Raising a lower bound with T1 and T2 operators, a few at a time: 5 electrons in 4 orbitals of the radical NB1[C]=N1 with its N1–B bond stretched to 1.90 Å, with one electron removed

The radical CH₂BN₂ (SMILES NB1[C]=N1, with its heavy atoms numbered from the left), with its N1–B bond stretched from 1.37 to 1.90 Å. It lies in the xy plane. Bond lengths in Å: B–C 1.54; C–N4 1.28; B–N4 1.43. We keep 5 electrons in 4 localized ROHF/6-31G* orbitals of the doublet, and freeze the other 22. Filled in the mean field: 1 = σ(N1–B), 2 = pz(N1). Half filled: 3 = p(B) − sp(C) + p(N4). Empty: 4 = σ*(N1–B).

Let a_p and b_p remove an up and a down electron from orbital p, and E_pq = a_p†a_q + b_p†b_q. Then H = Σ h_pq E_pq + ½ Σ (pq|rs) (E_pq E_rs − δ_qr E_ps) is defined by these rounded integrals, with h_pq = h_qp and (pq|rs) = (qp|rs) = (rs|pq). Any others are set to zero. That can drop small repulsion integrals. With that and the rounding, this H is only a model of the active space. Energies are in millihartree.
h11 = −2453, h22 = −2139, h33 = −1221, h44 = −1809, h13 = 26, h14 = −289, h34 = 32
(11|11) = 618, (11|22) = 501, (11|33) = 239, (11|44) = 564, (22|22) = 608, (22|33) = 180, (22|44) = 456, (33|33) = 440, (33|44) = 273, (44|44) = 567
(12|12) = 48, (13|13) = 6, (14|14) = 155, (24|24) = 21, (34|34) = 10
(11|13) = −11, (11|14) = 80, (11|34) = −10, (22|13) = −12, (22|14) = 139, (22|34) = −11, (33|13) = 8, (33|14) = −50, (33|34) = 6, (44|13) = −8, (44|14) = 33, (44|34) = −4
(12|23) = −2, (12|24) = 22, (13|14) = −9, (13|34) = −6, (14|34) = −9

Here we take one electron away, and keep the same orbitals and geometry.

E₀ is the lowest energy of this finite-basis H for 4 electrons with total spin 0. ⟨H⟩ is linear in the moments γ_pq = ⟨E_pq⟩ and Γ(pq|rs) = ⟨E_pq E_rs⟩ − δ_qr γ_ps, the spin-free one- and two-electron reduced density matrices (RDMs). As H is real, we can take the state to be real, with γ_pq = γ_qp and Γ(pq|rs) = Γ(rs|pq) = Γ(qp|sr). Minimizing ⟨H⟩ over all values of the moments that meet a chosen set of necessary conditions is a semidefinite program, and gives a lower bound (the variational 2-RDM method, or bootstrap).

Our operators are the excitations E_pq, the triplet excitations M_pq = √6 b_p†a_q, the singlet pairs S_pq = b_q a_p + b_p a_q, the triplet pairs T_pq = √6 a_q a_p, the hole pairs S† and T†, and c_p = √2 a_p and c†. The square roots only clear fractions. Averaging a state over all directions of its spin leaves γ and Γ unchanged, so we always do so, for trial states too. Then γ and Γ determine the averages of our operators' products, through ⟨a_p†a_q⟩ = γ_pq/2, ⟨a_p†b_r†b_s a_q⟩ = [2Γ(pq|rs) + Γ(ps|rq)]/6 and ⟨a_p†a_r†a_s a_q⟩ = [Γ(pq|rs) − Γ(ps|rq)]/6, and the same with a and b exchanged.

The N-representability conditions that we impose are:
- Sum rules, two for the number of electrons and one for the total spin: Σ γ_pp = 4, Σ_r Γ(pq|rr) = 3γ_pq and Σ_r Γ(pr|rq) = 0.
- The square O†O has ⟨O†O⟩ ≥ 0 for every real combination O of the operators in a chosen basis, so that their moment matrix ⟨A†B⟩ is positive semidefinite. It has a block for each type of operator, and the constant 1 counts as type E. Complete blocks give the P (S, T), Q (S†, T†) and G (E, M) conditions.

For a cubic operator O, the three-body terms cancel in the anticommutator {O†, O} = O†O + OO†, which we take as its square. So ⟨{O†, O}⟩ ≥ 0 is one more condition on the same moments (Erdahl). Cubic operators in the basis get blocks of their own, with entries ⟨{A†, B}⟩. The blocks Ec and Ma hold the products E_pq c_r (spin 1/2) and M_pq a_r (spin 3/2), and if complete they give the T2 condition. Sc and Ta hold S_pq c_r (spin 1/2) and T_pq a_r (spin 3/2), and give T1. Not all are independent, as S_pq c_r + S_qr c_p + S_rp c_q = 0. As in the T2′ condition, block Ec can also take linear operators L′ and L″, through ⟨(O + L′)†(O + L′) + (O + L″)(O + L″)†⟩ ≥ 0. We still write this as ⟨{O†, O}⟩, counting L′ and L″ among O's terms and marking them, as in c1′ and c1″.

This H is small enough to diagonalize, so we do that first. To make a trial state, we take the main kets of the exact lowest state, and optimize and round their amplitudes. This trial state, which we don't normalize, gives an upper bound. In its kets, pq creates the singlet pair a_p†b_q† + a_q†b_p†, and pp creates a_p†b_p†.
ψ = 200|11 23⟩ + 24|14 23⟩ − 17|23 44⟩ − 9|12 34⟩ − 6|11 24⟩ + 4|12 33⟩
Its energy is U ≈ −6093.527. The orbitals hold 1.94, 1.00, 1.00 and 0.06 electrons. By the gap we mean U minus the lower bound, and by a gain or loss a rise or fall of the lower bound. We also use E₀ to judge our progress and decide when to stop.

We start with every linear and quadratic operator in the basis. The bound is then −6096.421.

At each step we look for single operators or small groups that would rule out the current minimizer, and shortlist them, mainly by cheap estimates that use ψ. We try each candidate by solving again, and keep the one that raises the bound most per operator. Those that we show or work through are picked afterwards: the winner, and a sample that favours large gains and violations. Choices are made before rounding, and ties or very near ties are broken arbitrarily. Gains, losses and computed bounds follow from the rounded gaps, so a very small gain or loss shows as zero. Moments, matrix entries, weights and other diagnostics are each rounded from unrounded values, so they can disagree in the last digits, or show as zero when small. Numbers are computed in floating point unless they are called proved. Proved bounds are rounded outwards, and the windows between them come from the printed numbers. By the minimizer we mean the optimal moments, taken near their analytic centre if they aren't unique.

The dual solution is a certificate: it writes ⟨H⟩ as the bound plus nonnegative terms, such as weighted squares. A term's slack is its value in ψ, so the slacks add up to the gap and show where the bound, or ψ, falls short. In a tight certificate, an operator's square can therefore have a large weight only if the operator nearly annihilates ψ. A certificate's split into squares isn't unique, so squares that we quote in different places can come from different splits. If a square averages to −v at the minimizer, forcing it up to zero should raise the bound by about kv²/2, where k is its stiffness. A new operator often gains more than that, since it allows other squares too. One extra solve gives the stiffness of every square: 1/k = gᵀ(∇²Φ)⁻¹g, where g is the gradient of that average with respect to the independent moments, and Φ = −μ Σ log det is the interior-point solver's barrier, summed over the blocks and scalar inequalities, at the central path's point with μ = gap/200.

Step 1. The gap is 2.894. We try 22 candidates, and show 11.
Slack in each block or other part of the certificate, leaving out any that rounds to zero: E 1.28, M 0.40, S 0.50, S† 0.71.
(a) The minimizer has γ33 = 0.987 (1.000 in ψ). For A = E31c4 and B = E34c1,
⟨{A†, A}⟩ = 2γ33 + Γ(11|44) + 2Γ(13|31) − Γ(33|44) = 0.002
⟨{A†, B}⟩ = −γ33 − Γ(13|31) + Γ(14|41) − Γ(34|43) = 0.036, ⟨{B†, B}⟩ = 2γ33 − Γ(11|33) + Γ(11|44) + 2Γ(34|43) = 0.08
So O = A − 0.4B has ⟨{O†, O}⟩ = −0.014, against 0.0040 in ψ.
Adding E31c4 and E34c1 would give the enlarged matrix the lowest eigenvalue −0.012, whose eigenvector's square has stiffness 2900, which suggests a gain of 0.21. They gain 0.190, though neither helps alone.
(b) The minimizer has γ44 = 0.061 (0.056 in ψ) and γ22 = 1.013 (1.000 in ψ). For A = S44c1 and B = S22c1,
⟨{A†, A}⟩ = 8 − 4γ11 − 8γ44 + 4Γ(11|44) + 4Γ(44|44) = 0.002
⟨{A†, B}⟩ = 4Γ(24|24) = −0.029, ⟨{B†, B}⟩ = 8 − 4γ11 − 8γ22 + 4Γ(11|22) + 4Γ(22|22) = 0.034
So O = A + 0.6B has ⟨{O†, O}⟩ = −0.021, against 0.0015 in ψ.
Adding S22c1 and S44c1 would give eigenvalue −0.016 and stiffness 290, so we expect 0.037. They gain 0.050, though neither helps alone.
(c) The minimizer has γ33 = 0.987 (1.000 in ψ) and Γ(11|33) = 1.930 (1.943 in ψ). For A = M32a3, B = M11a2 and C = M42a4,
⟨{A†, A}⟩ = 3γ33 − Γ(22|33) − 2Γ(23|32) − 3Γ(33|33) = 0.001
⟨{A†, B}⟩ = Γ(11|33) + 2Γ(13|31) = −0.038, ⟨{B†, B}⟩ = 3γ11 − 3Γ(11|11) − Γ(11|22) − 2Γ(12|21) = 0.074
⟨{A†, C}⟩ = −Γ(33|44) − 2Γ(34|43) = −0.039, ⟨{B†, C}⟩ = Γ(11|44) + 2Γ(14|41) = 0.112, ⟨{C†, C}⟩ = 3γ44 − Γ(22|44) − 2Γ(24|42) − 3Γ(44|44) = 0.15
So O = A + 0.7B − 0.3C has ⟨{O†, O}⟩ = −0.026, against 0.0006 in ψ.
Adding M11a2, M32a3 and M42a4 would give eigenvalue −0.017 and stiffness 2300, so we expect 0.33. They gain 0.281, though none of them helps alone.
Gains from other candidates: M11a2 and M32a3 → 0.281; M11a2 and M42a4 → 0.281; M22a3, M33a4 and M43a4 → 0.252; M23a4 and M42a3 → 0.050; M32a3 and M42a4 → 0.281; S13c4 and S14c3 → 0.281; S13c4 and S34c1 → 0.281; S14c3 and S34c1 → 0.281.
We keep M11a2 and M32a3. The new certificate has M11a2 in the square of M32a3 + 0.35 M11a2, with weight 28.

Step 2. The gap is 2.613. We try 33 candidates, and show 5.
Gains from some candidates: E11c4, E14c4, E33c4 and E41c1 → 0.013; E11c4, E14c4, E33c4, E41c1 and E44c4 → 0.211; E14c4, E22c1, E33c1, E33c4 and E44c1 → 0.069; M12a3 → 0.024; S11c3 and S11c4 → 0.020.
A larger group can help where its members can't. So when progress is slow, we may also add many of a block's operators at once, and repeatedly drop those that the certificate needs least. Of the groups along the way that are small enough for one step (never over 14) and keep over 15% of the gain that the pruning starts with, we take the one that gains most per operator. Blocks that are hardly violated or lack fewer than four operators are left out. A dash means that the operators added gain too little to be worth pruning, or that pruning left no such group. In block Ec the pruning starts from only 64 of the missing operators.
block | lowest eigenvalue if complete | missing operators | gain from all | group left by pruning | its gain | per operator
Ec | −0.062 | 72 | 2.568 | E14c1, E14c4, E31c4, E33c4, E41c1, E41c3, E41c4, c4″ | 0.443 | 0.055
Ma | −0.011 | 22 | 0.143 | M12a3, M13a4, M22a3, M23a4, M31a3, M33a4, M41a3, M41a4, M42a3 | 0.120 | 0.013
Sc | −0.014 | 24 | 0.143 | S12c4, S23c1, S24c1, S24c3 | 0.042 | 0.011
We keep E14c1, E14c4, E31c4, E33c4, E41c1, E41c3, E41c4 and c4″.

Step 3. The gap is 2.170. We try 45 candidates, and show 10.
Slack by part: E 0.38, M 0.08, S 0.25, S† 0.93, Ec 0.50, Ma 0.03.
The minimizer has γ33 = 0.977 (1.000 in ψ) and Γ(11|22) = 1.965 (1.944 in ψ). For A = M32a3, B = M12a3 and C = M11a2,
⟨{A†, A}⟩ = 3γ33 − Γ(22|33) − 2Γ(23|32) − 3Γ(33|33) = 0.0177
⟨{A†, B}⟩ = 3γ13 − Γ(12|23) − 2Γ(13|22) − 3Γ(13|33) = −0.0039, ⟨{B†, B}⟩ = 3γ11 − 2Γ(11|22) − 2Γ(11|33) − Γ(12|21) − Γ(13|31) + Γ(22|33) − Γ(23|32) = 0.0014
⟨{A†, C}⟩ = Γ(11|33) + 2Γ(13|31) = −0.0359, ⟨{B†, C}⟩ = 3Γ(11|13) + Γ(12|23) − Γ(13|22) = 0.0019, ⟨{C†, C}⟩ = 3γ11 − 3Γ(11|11) − Γ(11|22) − 2Γ(12|21) = 0.073
So O = A + 0.9B + 0.5C has ⟨{O†, O}⟩ = −0.0041, against 0.0057 in ψ.
Adding M12a3 would give eigenvalue −0.0021 and stiffness 3900, so we expect 0.009. It gains 0.014.
Other candidates:
add | lowest eigenvector of the enlarged matrix | eigenvalue −v | eigenvector's square in ψ | k | kv²/2 | gain
E11c1 | 0.7 E41c4 − 0.6 E33c4 + 0.4 c4″ + 0.1 E11c1 + … | −0.0039 | 0.0030 | 11000 | 0.084 | 0.293
E21c2 | 0.6 c4″ + 0.6 E41c4 − 0.5 E33c4 − 0.04 E21c2 + … | −0.0032 | 0.0025 | 35000 | 0.18 | 0.376
E22c1 | 0.7 E41c4 − 0.6 E33c4 + 0.3 c4″ + 0.09 E22c1 + … | −0.0049 | 0.0027 | 8800 | 0.11 | 0.342
E22c1, E33c1, E44c1 | 0.8 E44c1 − 0.3 E41c4 − 0.3 E22c1 + 0.3 E33c1 + … | −0.021 | 0.0062 | 390 | 0.086 | 0.427
E31c3 | 0.6 c4″ + 0.5 E41c4 + 0.4 E14c1 + 0.04 E31c3 + … | −0.0015 | 0.0020 | 170000 | 0.19 | 0.244
E33c1, E44c1, c1′ | 0.5 E44c1 − 0.5 c1′ + 0.5 E33c1 − 0.3 E41c4 + … | −0.018 | 0.0062 | 1100 | 0.18 | 0.512
E34c1 | 0.7 E31c4 − 0.4 c4″ − 0.3 E41c4 − 0.2 E34c1 + … | −0.0013 | 0.0014 | 30000 | 0.025 | 0.043
E44c4 | 0.6 E44c4 − 0.6 c4″ + 0.4 E33c4 − 0.3 E41c4 + … | −0.0055 | 0.0036 | 13000 | 0.20 | 0.286
c1′ | 0.7 E41c4 − 0.6 E33c4 + 0.3 c4″ + 0.1 c1′ + … | −0.0049 | 0.0027 | 7000 | 0.084 | 0.329
We keep E21c2, which takes two electrons from σ(N1–B) and pz(N1) and puts one into pz(N1). The new certificate has E21c2 in the square of E41c4 + 0.92 c4″ − 0.63 E33c4 − 0.05 E21c2 + …, with weight 62, and its cross terms with E21c2 supply 6.5 of the coefficient 21 of Γ(24|42) in ⟨H⟩.

Step 4. The gap is 1.794. We try 45 candidates, and show 7.
The minimizer has γ33 = 0.96 (1.00 in ψ) and Γ(11|33) = 1.87 (1.94 in ψ). For A = M32a3, B = M11a2 and C = M31a2,
⟨{A†, A}⟩ = 3γ33 − Γ(22|33) − 2Γ(23|32) − 3Γ(33|33) = 0.0135
⟨{A†, B}⟩ = Γ(11|33) + 2Γ(13|31) = −0.0319, ⟨{B†, B}⟩ = 3γ11 − 3Γ(11|11) − Γ(11|22) − 2Γ(12|21) = 0.075
⟨{A†, C}⟩ = Γ(12|23) − Γ(13|22) + 3Γ(13|33) = −0.011, ⟨{B†, C}⟩ = 3γ13 − 3Γ(11|13) − Γ(12|23) − 2Γ(13|22) = −0.019, ⟨{C†, C}⟩ = 3γ33 + Γ(11|22) − 2Γ(11|33) − Γ(12|21) − Γ(13|31) − 2Γ(22|33) − Γ(23|32) = 0.21
So O = A + 0.4B + 0.1C has ⟨{O†, O}⟩ = −0.0016, against 0.00003 in ψ.
Adding M31a2 would give eigenvalue −0.0015 and stiffness 5700, so we expect 0.006. It gains 0.017.
Other candidates:
add | eigenvector | −v | in ψ | k | kv²/2 | gain
E22c4 | 0.7 c4″ + 0.4 E41c4 − 0.4 E33c4 − 0.1 E22c4 + … | −0.0012 | 0.0017 | 410000 | 0.30 | 0.235
E34c1, E44c4, c1′ | 0.5 E44c4 + 0.5 E31c4 + 0.4 E33c4 − 0.4 E41c4 + … | −0.0083 | 0.0022 | 6100 | 0.21 | 0.355
E44c4 | 0.5 c4″ − 0.5 E44c4 + 0.5 E41c4 − 0.4 E33c4 + … | −0.0035 | 0.0023 | 23000 | 0.14 | 0.197
E44c4, c1′ | 0.6 E44c4 − 0.5 E41c4 + 0.5 E33c4 − 0.3 c4″ + … | −0.0057 | 0.0032 | 12000 | 0.19 | 0.251
c1″ | 0.5 c1″ − 0.5 c4″ − 0.4 E41c4 + 0.4 E33c4 + … | −0.0021 | 0.0020 | 160000 | 0.35 | 0.311
M21a4 | 0.7 M32a3 − 0.7 M21a4 + 0.3 M11a2 | −0.00065 | 0.00018 | 23000 | 0.005 | 0.010
We keep c1″. The new certificate has c1″ in the square of c4″ − 0.84 c1″ + 0.84 E41c4 − 0.7 E33c4 + …, with weight 65, and its cross terms with c1″ supply −76 of the coefficient −100 of Γ(14|33) in ⟨H⟩.

Step 5. The gap is 1.483. We try 47 candidates, and show 8.
The minimizer has γ33 = 0.971 (1.000 in ψ) and Γ(11|33) = 1.90 (1.94 in ψ). For A = M32a3, B = M11a2 and C = M12a4,
⟨{A†, A}⟩ = 3γ33 − Γ(22|33) − 2Γ(23|32) − 3Γ(33|33) = 0.01237
⟨{A†, B}⟩ = Γ(11|33) + 2Γ(13|31) = −0.0305, ⟨{B†, B}⟩ = 3γ11 − 3Γ(11|11) − Γ(11|22) − 2Γ(12|21) = 0.0754
⟨{A†, C}⟩ = −2Γ(13|34) − Γ(14|33) = −0.166, ⟨{B†, C}⟩ = 3Γ(11|14) + Γ(12|24) − Γ(14|22) = 0.346, ⟨{C†, C}⟩ = 3γ11 − 2Γ(11|22) − 2Γ(11|44) − Γ(12|21) − Γ(14|41) + Γ(22|44) − Γ(24|42) = 2.82
So O = A + 0.3B + 0.02C has ⟨{O†, O}⟩ = −0.00050, against 0.00050 in ψ.
Adding M12a4 would give eigenvalue −0.00050 and stiffness 35000, so we expect 0.004. It gains 0.009.
Other candidates:
add | eigenvector | −v | in ψ | k | kv²/2 | gain
E12c2 | 0.5 c4″ + 0.5 E41c4 − 0.4 c1″ + 0.1 E12c2 + … | −0.00011 | 0.0017 | 1600000 | 0.010 | 0.019
E13c4 | 0.5 E41c4 + 0.5 c4″ − 0.4 c1″ − 0.03 E13c4 + … | −0.0012 | 0.0024 | 170000 | 0.12 | 0.175
E22c4 | 0.7 c4″ − 0.4 E33c4 + 0.4 E14c1 − 0.1 E22c4 + … | −0.00092 | 0.0012 | 530000 | 0.22 | 0.213
E42c2, c4′ | 0.6 c4″ + 0.5 E14c1 − 0.4 c4′ − 0.3 c1″ + … | −0.0030 | 0.0020 | 17000 | 0.077 | 0.229
M12a4, M41a2 | M32a3 − 0.2 M11a2 + 0.07 M12a4 − 0.07 M41a2 | −0.0044 | 0.00018 | 5800 | 0.056 | 0.058
M12a4, M41a2, M42a4 | 0.7 M32a3 − 0.6 M42a4 + 0.1 M12a4 − 0.1 M41a2 + … | −0.0091 | 0.00018 | 920 | 0.038 | 0.058
S22c1, S44c1 | S44c1 + 0.2 S22c1 | −0.0046 | 0.0015 | 2300 | 0.024 | 0.032
We keep E22c4, which takes two electrons from pz(N1) and σ*(N1–B) and puts one into pz(N1).

Step 6. The gap is 1.270. We try 47 candidates, and show 7.
Slack by part: E 0.19, M 0.09, S 0.24, S† 0.39, Ec 0.36.
Terms with most slack, taking at most one from each block: the square of S12† + 0.21 S24† + … with weight 38 has 0.37; the square of c4″ − 0.53 c1″ + 0.5 E14c1 − 0.48 E33c4 + … with weight 189 has 0.36.
The minimizer has γ33 = 0.979 (1.000 in ψ) and Γ(11|33) = 1.909 (1.943 in ψ). For A = M32a3, B = M11a2 and C = M21a3,
⟨{A†, A}⟩ = 3γ33 − Γ(22|33) − 2Γ(23|32) − 3Γ(33|33) = 0.0094
⟨{A†, B}⟩ = Γ(11|33) + 2Γ(13|31) = −0.0275, ⟨{B†, B}⟩ = 3γ11 − 3Γ(11|11) − Γ(11|22) − 2Γ(12|21) = 0.081
⟨{A†, C}⟩ = −3Γ(12|32) = −0.0039, ⟨{B†, C}⟩ = −3Γ(12|32) = −0.004, ⟨{C†, C}⟩ = 3γ22 − 2Γ(11|22) + Γ(11|33) − Γ(12|21) − Γ(13|31) − 2Γ(22|33) − Γ(23|32) = 0.023
So O = A + 0.3B + 0.2C has ⟨{O†, O}⟩ = −0.00093, against 0.00046 in ψ.
Adding M21a3 would give eigenvalue −0.0010 and stiffness 2400, so we expect 0.001. It gains 0.002.
Other candidates:
add | eigenvector | −v | in ψ | k | kv²/2 | gain
E13c1 | 0.8 c4″ + 0.4 E14c1 − 0.3 E33c4 + 0.013 E13c1 + … | −0.00026 | 0.00093 | 1500000 | 0.051 | 0.068
E13c4, c3′ | 0.7 c4″ − 0.4 c1″ − 0.4 E33c4 + 0.4 E14c1 + … | −0.00086 | 0.0012 | 390000 | 0.14 | 0.232
c3′ | 0.8 c4″ + 0.4 E14c1 − 0.3 E33c4 − 0.023 c3′ + … | −0.00047 | 0.00075 | 970000 | 0.11 | 0.131
M12a4, M41a2 | M32a3 − 0.3 M11a2 + 0.08 M12a4 − 0.07 M41a2 | −0.0068 | 0.00006 | 6800 | 0.16 | 0.124
M12a4, M41a2, M42a4 | 0.7 M42a4 − 0.7 M32a3 − 0.1 M12a4 + 0.1 M41a2 + … | −0.016 | 0.0001 | 990 | 0.13 | 0.124
S11c3, S34c1, S44c3 | S34c1 + 0.1 S11c3 − 0.09 S44c3 | −0.011 | <0.0001 | 2200 | 0.13 | 0.091
We keep c3′.

Step 7. The gap is 1.139. We try 43 candidates, and show 6.
The minimizer has Γ(22|33) = 0.977 (1.000 in ψ) and Γ(22|44) = 0.065 (0.056 in ψ). For A = M42a3 and B = M11a2,
⟨{A†, A}⟩ = 3γ44 + Γ(22|33) − 2Γ(22|44) − Γ(23|32) − Γ(24|42) − 2Γ(33|44) − Γ(34|43) = −0.0030
⟨{A†, B}⟩ = Γ(11|34) + 2Γ(13|41) = −0.011, ⟨{B†, B}⟩ = 3γ11 − 3Γ(11|11) − Γ(11|22) − 2Γ(12|21) = 0.08
So O = A + 0.1B has ⟨{O†, O}⟩ = −0.0044, against 0.00059 in ψ.
Adding M42a3 would give eigenvalue −0.0058 and stiffness 2900, so we expect 0.049. It gains 0.073.
Other candidates:
add | eigenvector | −v | in ψ | k | kv²/2 | gain
E13c4 | 0.7 c4″ − 0.5 c1″ − 0.4 E33c4 − 0.016 E13c4 + … | −0.00036 | 0.0011 | 1000000 | 0.065 | 0.101
E24c2 | 0.9 c1″ − 0.3 c4″ + 0.2 E33c4 − 0.04 E24c2 + … | −0.0010 | 0.00051 | 140000 | 0.070 | 0.113
E42c2 | 0.7 c4″ − 0.4 c1″ + 0.4 E14c1 − 0.08 E42c2 + … | −0.00019 | 0.00067 | 440000 | 0.008 | 0.021
M21a3 | 0.9 M32a3 + 0.3 M11a2 + 0.2 M21a3 | −0.0015 | 0.00003 | 1600 | 0.002 | 0.002
S22c3 | S22c3 | −0.0041 | 0 | 5300 | 0.045 | 0.039
We keep E24c2, which takes two electrons from pz(N1) and σ*(N1–B) and puts one into pz(N1).

Step 8. The gap is 1.026. We try 34 candidates, and show 10.
The minimizer has γ33 = 0.983 (1.000 in ψ). For A = E34c1, B = E31c1 and C = E34c4,
⟨{A†, A}⟩ = 2γ33 − Γ(11|33) + Γ(11|44) + 2Γ(34|43) = 0.0775
⟨{A†, B}⟩ = Γ(11|14) + Γ(13|34) = 0.218, ⟨{B†, B}⟩ = γ33 + Γ(11|11) − Γ(11|33) = 0.97
⟨{A†, C}⟩ = −Γ(13|34) − Γ(14|33) + Γ(14|44) = −0.220, ⟨{B†, C}⟩ = Γ(14|14) = −0.17, ⟨{C†, C}⟩ = γ33 − Γ(33|44) + Γ(44|44) = 0.95
So O = A − 0.2B + 0.2C has ⟨{O†, O}⟩ = −0.0073, against 0.0027 in ψ.
Adding E31c1, E34c1 and E34c4 would give eigenvalue −0.012 and stiffness 2600, so we expect 0.19. They gain 0.263, and separately they gain 0.078, 0.044 and 0.003.
Other candidates:
add | eigenvector | −v | in ψ | k | kv²/2 | gain
E13c4 | 0.7 c1″ − 0.5 c4″ + 0.3 E33c4 + 0.021 E13c4 + … | −0.00053 | 0.0011 | 510000 | 0.072 | 0.119
E13c4, E33c1 | 0.6 c1″ − 0.5 c4″ + 0.5 E33c4 − 0.3 E41c4 + … | −0.00091 | 0.00085 | 260000 | 0.11 | 0.172
E22c1 | 0.8 c1″ − 0.4 c4″ + 0.3 E33c4 − 0.04 E22c1 + … | −0.00033 | 0.00049 | 280000 | 0.015 | 0.032
E23c2 | 0.8 c1″ − 0.4 c4″ + 0.2 E33c4 + 0.008 E23c2 + … | −0.000083 | 0.00024 | 520000 | 0.002 | 0.010
E31c3 | 0.7 c1″ − 0.6 c4″ + 0.4 E33c4 + 0.04 E31c3 + … | −0.00018 | 0.00040 | 590000 | 0.010 | 0.016
M12a4, M41a2 | 0.9 M32a3 − 0.4 M11a2 + 0.09 M12a4 − 0.08 M41a2 | −0.0064 | 0.00002 | 4600 | 0.094 | 0.065
M12a4, M41a2, M42a4 | 0.7 M42a4 − 0.6 M32a3 − 0.2 M12a4 + 0.1 M41a2 + … | −0.016 | 0.0001 | 640 | 0.082 | 0.065
M42a3 | 0.9 M42a3 + 0.3 M32a3 + 0.2 M11a2 | −0.0017 | 0.00048 | 2500 | 0.004 | 0.004
S11c2, S12c4, S44c2 | S12c4 − 0.1 S44c2 + 0.09 S11c2 | −0.0094 | 0.0024 | 3100 | 0.14 | 0.115
We keep E13c4.

Step 9. The gap is 0.907. We try 32 candidates, and show 6.
Terms with most slack: the square of S12† + 0.21 S24† + … with weight 32 has 0.31; the square of c4″ − 0.64 c1″ + 0.5 E14c1 − 0.45 E33c4 + … with weight 250 has 0.28; the square of S34 − 0.69 S14 + 0.48 S44 − 0.23 S13 + … with weight 16 has 0.14.
(a) The minimizer has γ33 = 0.988 (1.000 in ψ) and Γ(13|34) = −0.044 (−0.054 in ψ; coefficient −12 in ⟨H⟩). For A = E34c1, B = E31c1 and C = E34c4,
⟨{A†, A}⟩ = 2γ33 − Γ(11|33) + Γ(11|44) + 2Γ(34|43) = 0.075
⟨{A†, B}⟩ = Γ(11|14) + Γ(13|34) = 0.220, ⟨{B†, B}⟩ = γ33 + Γ(11|11) − Γ(11|33) = 0.97
⟨{A†, C}⟩ = −Γ(13|34) − Γ(14|33) + Γ(14|44) = −0.222, ⟨{B†, C}⟩ = Γ(14|14) = −0.17, ⟨{C†, C}⟩ = γ33 − Γ(33|44) + Γ(44|44) = 0.95
So O = A − 0.2B + 0.2C has ⟨{O†, O}⟩ = −0.011, against 0.0027 in ψ.
Adding E31c1, E34c1 and E34c4 would give eigenvalue −0.015 and stiffness 2800, so we expect 0.32. They gain 0.263, and separately they gain 0.042, 0.022 and 0.003.
(b) The minimizer has Γ(12|21) = −0.966 (−0.950 in ψ; coefficient 48 in ⟨H⟩) and γ22 = 1.012 (1.000 in ψ). For A = S12c4, B = S11c2 and C = S44c2,
⟨{A†, A}⟩ = 4 − 2γ11 − 2γ22 − 2γ44 + 2Γ(11|22) + Γ(11|44) + 2Γ(12|21) + Γ(22|44) = 0.074
⟨{A†, B}⟩ = 2γ14 − 2Γ(11|14) + 2Γ(12|24) = −0.441, ⟨{B†, B}⟩ = 8 − 8γ11 − 4γ22 + 4Γ(11|11) + 4Γ(11|22) = 3.87
⟨{A†, C}⟩ = 2γ14 − 2Γ(12|24) − 2Γ(14|22) − 2Γ(14|44) = 0.445, ⟨{B†, C}⟩ = 4Γ(14|14) = −0.67, ⟨{C†, C}⟩ = 8 − 4γ22 − 8γ44 + 4Γ(22|44) + 4Γ(44|44) = 3.80
So O = A + 0.1B − 0.1C has ⟨{O†, O}⟩ = −0.013, against 0.0025 in ψ.
Adding S11c2, S12c4 and S44c2 would give eigenvalue −0.013 and stiffness 3700, so we expect 0.31. They gain 0.208, though none of them helps alone.
Gains from other candidates: E34c1 → 0.022; c1′ → 0.060; M12a4 and M41a2 → 0.103; M12a4, M41a2 and M42a4 → 0.103.
We keep E31c1, E34c1 and E34c4. To see why E34c1 and E31c1 go together, note that E34c1|14 23⟩ = E31c1|11 23⟩ and E34c1|12 34⟩ = −2 E31c1|11 23⟩. In ψ, |14 23⟩, |12 34⟩ and |11 23⟩ have amplitudes 24, −9 and 200, so they cancel in E34c1 − 0.21 E31c1. Its square averages to 0.038 in ψ, against 0.086 for E34c1 alone. The new certificate has E31c1 in the square of E34c1 − 0.41 E31c4 − 0.19 c4″ − 0.17 E31c1 + …, with weight 19, and its cross terms with E31c1 supply −8.9 of the coefficient −12 of Γ(13|34) in ⟨H⟩.

Step 10. The gap is 0.644. We try 34 candidates, and show 6.
add | eigenvector | −v | in ψ | k | kv²/2 | gain
E31c3 | 0.7 E34c1 − 0.5 c1″ − 0.4 E31c4 − 0.09 E31c3 + … | −0.0022 | 0.00059 | 18000 | 0.044 | 0.165
E33c1 | 0.7 E34c1 − 0.4 E33c4 − 0.3 E31c4 + 0.1 E33c1 + … | −0.0028 | 0.00073 | 8700 | 0.034 | 0.190
c1′ | 0.7 E34c1 − 0.5 c1″ − 0.4 E33c4 + 0.1 c1′ + … | −0.0028 | 0.00072 | 14000 | 0.055 | 0.197
M31a4 | M31a4 | −0.0026 | 0.0037 | 5700 | 0.019 | 0.021
S12c3, S33c2 | S33c2 + 0.06 S12c3 | −0.0067 | 0.0026 | 4100 | 0.092 | 0.060
S33c2 | S33c2 | −0.0035 | 0.0049 | 3200 | 0.020 | 0.021
We keep c1′.

Step 11. The gap is 0.447. We try 30 candidates, and show 10.
Terms with most slack: the square of c4″ − 0.64 c1″ − 0.57 E33c4 + 0.37 E14c1 + … with weight 182 has 0.23; the square of S12† + 0.22 S24† + … with weight 7.4 has 0.07.
add | eigenvector | −v | in ψ | k | kv²/2 | gain
E11c4 | 0.7 E34c1 + 0.6 c4″ − 0.3 E31c4 − 0.1 E11c4 + … | −0.00018 | 0.00051 | 200000 | 0.003 | 0.014
E14c3 | 0.6 c4″ − 0.5 c1″ − 0.4 E33c4 − 0.008 E14c3 + … | −0.00010 | 0.00060 | 4900000 | 0.025 | 0.030
E22c1 | 0.6 c4″ + 0.6 c1″ − 0.3 E22c4 − 0.1 E22c1 + … | −0.00089 | 0.00034 | 510000 | 0.20 | 0.165
E22c3 | 0.9 c1″ + 0.4 c4″ + 0.2 E14c1 − 0.012 E22c3 + … | −0.00019 | 0.00043 | 500000 | 0.009 | 0.010
E31c3 | 0.6 c1″ − 0.4 E41c4 − 0.3 c1′ − 0.3 E31c3 + … | −0.00035 | 0.0015 | 35000 | 0.002 | 0.008
E34c3 | 0.7 c1″ − 0.4 E34c1 − 0.3 E24c2 − 0.2 E34c3 + … | −0.00039 | 0.0015 | 140000 | 0.011 | 0.029
c4′ | 0.7 c4′ − 0.4 E34c1 + 0.3 E31c4 − 0.3 E41c4 + … | −0.00085 | 0.00061 | 44000 | 0.016 | 0.068
M31a4 | M31a4 | −0.0037 | 0.0037 | 4000 | 0.027 | 0.014
S12c3, S33c2 | S33c2 + 0.06 S12c3 | −0.0081 | 0.0026 | 2600 | 0.085 | 0.031
S33c2 | S33c2 | −0.0050 | 0.0049 | 2200 | 0.028 | 0.014
We keep E22c1, which takes two electrons from σ(N1–B) and pz(N1) and puts one into pz(N1).

Step 12. The gap is 0.282. We try 29 candidates, and show 6.
Slack by part: E 0.026, S 0.026, S† 0.001, Ec 0.229.
Terms with most slack: the square of c1″ − 0.27 E41c4 + 0.26 E33c4 − 0.25 c4″ + … with weight 189 has 0.16.
add | eigenvector | −v | in ψ | k | kv²/2 | gain
E11c1 | 0.5 c1″ − 0.4 c4″ + 0.4 E33c4 + 0.3 E11c1 + … | −0.00060 | 0.00049 | 120000 | 0.022 | 0.075
E11c4 | 0.7 c1″ + 0.6 c4″ + 0.2 c1′ − 0.2 E11c4 + … | −0.00023 | 0.00023 | 830000 | 0.022 | 0.050
E31c3, E44c1 | 0.5 E41c4 + 0.4 E31c3 − 0.4 E44c1 + 0.4 E21c2 + … | −0.0014 | 0.0011 | 61000 | 0.060 | 0.142
E33c1 | 0.7 c1″ − 0.3 E34c1 + 0.3 c1′ − 0.2 E33c1 + … | −0.00025 | 0.00022 | 650000 | 0.020 | 0.086
E34c3 | 0.7 c1″ − 0.3 E14c1 − 0.2 c4″ − 0.2 E34c3 + … | −0.00021 | 0.00040 | 700000 | 0.015 | 0.042
c4′ | 0.8 c4′ − 0.3 c1′ − 0.3 c4″ − 0.2 E41c4 + … | −0.00069 | 0.00045 | 140000 | 0.033 | 0.045
We keep E33c1.

Step 13. The gap is 0.196. We try 29 candidates, and show 10.
Terms with most slack: the square of c1″ + 0.37 c1′ − 0.22 c4″ + 0.21 E33c4 + … with weight 567 has 0.11.
add | eigenvector | −v | in ψ | k | kv²/2 | gain
E11c1 | 0.5 c4″ − 0.5 c1″ − 0.4 E33c4 − 0.4 E11c1 + … | −0.00039 | 0.00026 | 140000 | 0.011 | 0.056
E22c3, E31c3, E33c3 | 0.5 c1″ − 0.5 E41c4 − 0.4 c1′ − 0.3 E31c3 + … | −0.0010 | 0.00032 | 51000 | 0.026 | 0.099
E31c3, E33c3 | 0.5 E41c4 − 0.5 c1″ + 0.3 E31c3 + 0.3 E21c2 + … | −0.00079 | 0.00031 | 63000 | 0.020 | 0.089
E32c2 | 0.7 c4″ − 0.4 E33c4 − 0.4 c1″ − 0.04 E32c2 + … | −0.000046 | 0.00021 | 92000 | <0.001 | 0.001
E44c1 | 0.7 c4″ − 0.4 c1″ − 0.4 E33c4 + 0.2 E44c1 + … | −0.00016 | 0.00017 | 1700000 | 0.022 | 0.056
E44c4 | 0.5 E31c4 + 0.4 c1″ + 0.4 E44c4 − 0.3 E34c1 + … | −0.00043 | 0.00055 | 16000 | 0.001 | 0.028
c3″ | 0.8 c1″ + 0.4 c4″ − 0.3 E22c4 − 0.02 c3″ + … | −0.00016 | 0.00018 | 550000 | 0.007 | 0.030
M12a3 | 0.7 M12a3 + 0.7 M32a3 + 0.2 M11a2 | −0.00089 | 0.00082 | 970 | <0.001 | 0.000
M12a3, M31a2, M41a2 | 0.7 M12a3 + 0.7 M32a3 + 0.1 M31a2 + 0.09 M11a2 + … | −0.0025 | 0.00023 | 1200 | 0.004 | 0.003
M12a3, M41a2 | 0.7 M12a3 + 0.7 M32a3 + 0.08 M11a2 − 0.03 M41a2 | −0.0019 | 0.00023 | 1300 | 0.002 | 0.002
We keep E11c1, which takes two electrons from σ(N1–B) and puts one into σ(N1–B).

With 23 operators added, the bound is −6093.667 and the gap is 0.140. We stop here, because little is left to gain in this way.

To judge what completing one block would gain, we can add up kv²/2 over the negative eigenvectors that it would have at the last minimizer:
block | lowest eigenvalue | Σ kv²/2 | gain
Ec | −0.0042 | 0.040 | 0.095
Ma | −0.0033 | 0.019 | 0.046
Sc | −0.0038 | 0.019 | 0.046
Ta | 0 | 0 | 0.000
Completing every cubic block would leave a gap of 0.045.

Call an orbital full if it holds over 1.5 electrons in ψ, empty if under 0.5, and otherwise half-full. This is what the bound loses when a whole class of operators is taken out of the basis, leaving aside the constant and any linear operators:
block | takes electrons from | puts them into | operators | loss
Ec | full, full | full | 1 | 0.056
Ec | empty, half-full | full | 1 | 0.105
Ec | empty, full | full | 1 | 0.023
Ec | empty, empty | full | 1 | 0.288
Ec | full, half-full | half-full | 3 | 0.769
Ec | empty, half-full | half-full | 3 | 1.434
Ec | full, full | half-full | 1 | 0.361
Ec | empty, full | half-full | 2 | 0.583
Ec | empty, empty | half-full | 1 | 0.367
Ec | full, full | empty | 1 | 0.351
Ec | full, half-full | empty | 1 | 0.061
Ec | empty, full | empty | 1 | 0.057
Ma | full, half-full | full | 1 | 0.000
Ma | half-full, half-full | half-full | 1 | 0.000

The sum-of-squares certificate for the conditions that we chose, rounded to rational numbers and verified in exact arithmetic, proves E₀ ≥ −6093.667. These are some of its main squares:
weight | operator | slack
104 | E14 − 0.64 E11 − 0.39 E44 + 1.39 + … | 0.015
61 | S44 − 0.24 S14 + 0.19 S34 + 0.12 S11 + … | 0.015
18 | S22† + 0.66 S11† + 0.66 S14† + 0.15 S44† + … | 0.001
383 | c1″ + 0.33 c1′ − 0.24 E22c1 − 0.16 E33c1 + … | 0.058
230 | c4″ − 0.58 E33c4 − 0.39 E22c4 + 0.3 c1′ + … | 0.038
26 | E34c1 − 0.3 E31c4 + 0.18 E34c4 − 0.17 E33c4 + … | 0.007
Note that S44|23 44⟩ = S11|11 23⟩. These kets have amplitudes −17 and 200 in ψ, so they cancel in S44 + 0.085 S11. Its square averages to 0.00002 in ψ, against 0.027 for S44 alone.
Note that S14†|14 23⟩ = −S44†|11 23⟩ and S14†|12 34⟩ = 0.5 S44†|11 23⟩. In ψ, |14 23⟩, |12 34⟩ and |11 23⟩ have amplitudes 24, −9 and 200, so they cancel in S14† + 0.14 S44†. Its square averages to 0.00043 in ψ, against 0.078 for S14† alone.
Note that (E34c1)†|14 23⟩ = −(E34c4)†|11 23⟩ and (E34c1)†|12 34⟩ = 2 (E34c4)†|11 23⟩. In ψ, |14 23⟩, |12 34⟩ and |11 23⟩ have amplitudes 24, −9 and 200, so they cancel in the adjoint of E34c1 + 0.21 E34c4. Its square averages to 0.038 in ψ, against 0.086 for E34c1 alone.

With the trial state, we have proved −6093.667 ≤ E₀ ≤ −6093.526, a window of 0.141. Our earlier diagonalization gave E₀ ≈ −6093.571, so the lower bound is off by 0.096 and the upper by 0.045.